Three spin-½ fermions on a ring with two barriers

Three spin-½ fermions (ħ = m = 1) move in the continuum on a ring of circumference 16, with −8 ≤ x ≤ 8, in the potential v(x) = 0.2χ[−4.5, −3.5] + 0.2χ[3.75, 4.25], where χ is 1 on its interval and 0 elsewhere. They have the Rydberg-dressed repulsion w(r) = 2/[1 + (r/2)⁶] along the chord r = (16/π)|sin(πΔx/16)|. E is the lowest doublet without flux. What does a flux Φ of half a quantum do?

Bounds, including those on w and one-particle levels, are rounded outwards (lower ones down, upper ones up). Gaps come from the printed numbers.

The lowest one-particle levels are:
Φ | orbital | free wavenumber | energy to first order in v | certified at least
0 | 1 | 0 | 0 + 0.019 | 0.015
0 | 2, 3 | ±(1/8)π | 0.077 + 0.019 ± 0.018 | 0.077, 0.111
0 | 4, 5 | ±(1/4)π | 0.308 + 0.019 ± 0.017 | 0.309, 0.344
½ | 1, 2 | ±(1/16)π | 0.019 + 0.019 ± 0.006 | 0.030, 0.038
½ | 3, 4 | ±(3/16)π | 0.173 + 0.019 ± 0.006 | 0.186, 0.197
Dropping w gives E ≥ 2 × 0.015 + 0.077 = 0.107, and w ≥ w(16/π) ≥ 0.007 for each of three pairs raises that to 0.128.

A preliminary trial state gives E ≤ 0.51. Bazley's inequality w ≥ P[P(w + c)⁻¹P]⁻¹P − c holds for any projection P and shift c > 0. If P keeps the orbital products with energy under the cutoff 0.51 + 3c, all others stay at or above 0.51, and a finite matrix gives the bound. Projected singly, the pairs in the orbitals (1,1,2), even or odd under exchange, would trade means for harmonic means:
pair | number | ⟨w⟩ | 1/⟨1/(w + 0.05)⟩ − 0.05
(1,1) even | 1 | 0.562 | 0.064
(1,2) odd | 1.5 | 0.575 − 0.500 ≈ 0.075 | 0.021
(1,2) even | 0.5 | 0.575 + 0.500 ≈ 1.075 | 0.232
First order is about 0.107 + 0.562 + 1.5 × 0.075 + 0.5 × 1.075 ≈ 1.319. The cutoff 0.66 keeps 27 doublets and gives 0.406. That matrix's lowest state has a different spatial symmetry from the best trial state, whose main configurations in the first eight orbitals have these uncertified weights.
orbitals | energy | in the best trial state
(1,1,2) | 2 × 0.015 + 0.077 = 0.107 | 0.4139
(2,3,3) | 0.077 + 2 × 0.111 = 0.299 | 0.2109
(1,2,5) | 0.015 + 0.077 + 0.344 = 0.436 | 0.1326
(1,3,4) | 0.015 + 0.111 + 0.309 = 0.435 | 0.1271
(3,4,5) | 0.111 + 0.309 + 0.344 = 0.764 | 0.0313
(2,4,4) | 0.077 + 2 × 0.309 = 0.695 | 0.0159
(2,5,5) | 0.077 + 2 × 0.344 = 0.765 | 0.0092
all others | – | 0.0591

Rayleigh–Ritz gives upper bounds, and gaps are relative to w's effect, 0.387.
c | cutoff | states | lower | upper | gap | time
0.05 | 0.66 | 27 | 0.40 | 0.64 | 62% | 60 ms
0.2 | 1.11 | 68 | 0.475 | 0.511 | 9.3% | 70 ms
0.5 | 2.01 | 168 | 0.4893 | 0.4968 | 1.9% | 0.10 s
1 | 3.51 | 416 | 0.4929 | 0.4947 | 0.47% | 0.22 s
2 | 6.51 | 1064 | 0.49389 | 0.49414 | 0.065% | 1.2 s
At the fixed cutoff 3.51, c = 0.05 gives 0.4893, c = 0.5 gives 0.4921, c = 1 gives 0.4929 and c = 1.1 gives only the omitted states' 3.51 − 3 × 1.1 = 0.21. Altogether 0.49389 ≤ E ≤ 0.49414.

The same method encloses the other states.
state | bound without w | main orbitals and weight | lower | upper | minus E
lowest quartet at Φ = 0 | 0.203 | (1,2,3), 86% | 0.469980 | 0.470009 | [−0.024160, −0.023881]
lowest doublet at Φ = ½ | 0.098 | (1,1,2), 41% | 0.47531 | 0.47558 | [−0.01883, −0.01831]
lowest quartet at Φ = ½ | 0.254 | (1,2,3), 86% | 0.518817 | 0.518846 | [0.024677, 0.024956]
The flux raises the ground state by between 0.005301 and 0.005600. The ground state is a quartet at Φ = 0 and a doublet at Φ = ½.

Other repulsions give:
w | ground state at Φ = 0 | at Φ = ½ | shift
0.2/[1 + (r/2)⁶] | doublet [0.20840, 0.20847] | doublet [0.19753, 0.19760] | [−0.01094, −0.01080]
0.5/[1 + (r/2)⁶] | quartet [0.29876, 0.29886] | doublet [0.28433, 0.28446] | [−0.01453, −0.01430]
1/[1 + (r/2)⁶] | quartet [0.36746, 0.36767] | doublet [0.36806, 0.36834] | [0.00039, 0.00088]
3/[1 + (r/2)⁶] | quartet [0.55032, 0.55073] | doublet [0.5553, 0.5576] | [0.00457, 0.00728]